Ground-state bootstrap of two coupled Kerr oscillators with one-photon driving

Bosonic modes a and b have, with no cut-off on the number of quanta,
  H = a†²a² + 2b†²b² + b†b + 3(b† + b) − 0.25(a†b + b†a).
Bound its lowest eigenvalue E₀ on both sides.

Bounds, including derived ones, are rounded outwards (lower ones down, upper ones up). Widths and growth factors come from the printed numbers, and keep two significant digits.

Means are taken in a ground state, averaged over complex conjugation, so they are real. The equations of motion are
  [a, H] = 2a†a² − 0.25b
  [b, H] = 4b†b² − 0.25a + b + 3
Stationarity, ⟨[O, H]⟩ = 0, gives
  O = a: 2⟨a†a²⟩ − 0.25⟨b⟩ = 0
  O = b: 4⟨b†b²⟩ − 0.25⟨a⟩ + ⟨b⟩ + 3 = 0
  O = a²: 4⟨a†a³⟩ + 2⟨a²⟩ − 0.5⟨ab⟩ = 0
  O = a†b: −2⟨a†b†a²⟩ + 4⟨b†²ab⟩ − 0.25⟨a†a⟩ + ⟨b†a⟩ + 0.25⟨b†b⟩ + 3⟨a⟩ = 0
  O = ab: 2⟨a†a²b⟩ + 4⟨b†ab²⟩ − 0.25⟨a²⟩ + ⟨ab⟩ − 0.25⟨b²⟩ + 3⟨a⟩ = 0
No operator lowers the ground energy, so ⟨O†[H, O]⟩ ≥ 0:
  O = a: −2⟨a†²a²⟩ + 0.25⟨b†a⟩ ≥ 0
  O = a†: 2⟨a†²a²⟩ + 4⟨a†a⟩ − 0.25⟨b†a⟩ ≥ 0
  O = b: −4⟨b†²b²⟩ + 0.25⟨b†a⟩ − ⟨b†b⟩ − 3⟨b⟩ ≥ 0
  O = b†: 4⟨b†²b²⟩ − 0.25⟨b†a⟩ + 9⟨b†b⟩ + 3⟨b⟩ + 1 ≥ 0
  O = a†a: 0.25⟨b†a⟩ ≥ 0
  O = a†b: 2⟨a†²b†a²b⟩ − 4⟨a†b†²ab²⟩ + 0.25⟨a†b†a²⟩ + 3⟨a†b†ab⟩ − 0.25⟨b†²ab⟩ − 4⟨b†²b²⟩ − 3⟨a†ab⟩ + 0.25⟨b†a⟩ − ⟨b†b⟩ − 3⟨b⟩ ≥ 0

For a short certificate, H equals −4.1 + v†Gv, where the positive pivots of G's Gaussian elimination show that it is a sum of squares:
  v = (b², b†b, a†a, b, a, b†, a†, 1), G = [1.0428, 0, 0, 1.068, 0, 0, 0, 0.3764; 0, 0.9572, 0, −1.3814, 0.0484, 0.3134, −0.0484, −1.756; 0, 0, 1, 0.0156, −0.1588, −0.0156, 0.1588, −0.5685; 1.068, −1.3814, 0.0156, 3.4338, −0.2187, −0.3764, 0.0142, 3.19; 0, 0.0484, −0.1588, −0.2187, 0.0974, −0.0142, 0, −0.1124; 0, 0.3134, −0.0156, −0.3764, −0.0142, 0.121, −0.0313, −0.5034; 0, −0.0484, 0.1588, 0.0142, 0, −0.0313, 0.0396, −0.0464; 0.3764, −1.756, −0.5685, 3.19, −0.1124, −0.5034, −0.0464, 3.9394], pivots ≈ 1.0, 0.96, 1.0, 0.35, 0.0078, 0.0014, 9.6×10⁻⁴, 0.030
So E₀ ≥ −4.1.

By themselves, squares O†O with O above degree 2 add nothing, since their leading terms can't cancel. They count in the rows that impose both ⟨O†O⟩ ≥ 0 and ⟨O†[H, O]⟩ ≥ 0. The table has the least and greatest ⟨H⟩ that the constraints allow, for all O up to a degree, from exactly checked semidefinite duals. The width between them is relative to 0.426, the best upper bound's gain over the best coherent state, whose energy is about −3.488.

constraints | free moments | lower | upper | width | seconds
squares only | 37 | −3.91467 | none | — | 0.04
both, degree 2 | 51 | −3.91467 | −3.748 | 0.39 | 0.1
both, degree 3 | 120 | −3.914423133 | −3.914423048 | 2.0×10⁻⁷ | 2

A trial state with 30 oscillator states a mode gives E₀ ≤ −3.914423125. With constraints left out at degree 3, and a looser tolerance that alone can cost up to 5×10⁻⁹, each bound's distance from the opposite end of the best interval, [−3.914423133, −3.914423125], grows by the factor in brackets:

restriction | lower | upper
O above degree 2 only annihilates | −3.91457 (×18000) | −3.9130 (×17000)
O above degree 2 has at most one creation operator | −3.9144258 (×330) | −3.91391 (×6000)
no O above degree 2 mixes modes | −3.914440 (×2100) | −3.91421 (×2500)
⟨O†[H, O]⟩ ≥ 0 only to degree 2, stationarity kept | −3.914423160 (×4.4) | −3.91398 (×5200)
⟨O†O⟩ only to degree 2 | −3.91454 (×15000) | −3.9130 (×17000)

With ⟨H⟩ at most the trial state's energy, the constraints bound other means, beside uncertified values.

mean of | certified at degree 3 | an optimum with squares only
a†a | [0.57676, 0.57677] | 0.58
b†b | [0.85264, 0.85265] | 0.85
a†²a² | [0.02148, 0.02149] | 0.021
a† + a | [−1.19918, −1.19917] | −1.20
a†² + a² | [0.21104, 0.21105] | 0.21
a†b + b†a | [1.09447, 1.09448] | 1.10
a†b† + ab | [1.01084, 1.01085] | 1.01
a†b†ab | [0.47150, 0.47151] | 0.47

The best coherent state, rounded to a = −0.5 and b = −0.8, gives E₀ ≤ −3.478. On the Fock states |0, 0⟩, |0, 1⟩, |1, 0⟩, |1, 1⟩, |1, 2⟩,
  H = [0, 3, 0, 0, 0; 3, 1, −0.25, 0, 0; 0, −0.25, 0, 3, 0; 0, 0, 3, 1, 3√2; 0, 0, 0, 3√2, 6],
and the vector (0.1, −0.11, −0.87, 1, −0.45) gives E₀ ≤ −3.49. The ratio ⟨a†²a²⟩/⟨a†a⟩² is in [0.0645, 0.0647], so the number distribution is narrower than Poisson's. The variance of a + a† is in [0.9265, 0.9266], below the vacuum's 1. The covariance of a†a and b†b is negative, in [−0.02029, −0.02025].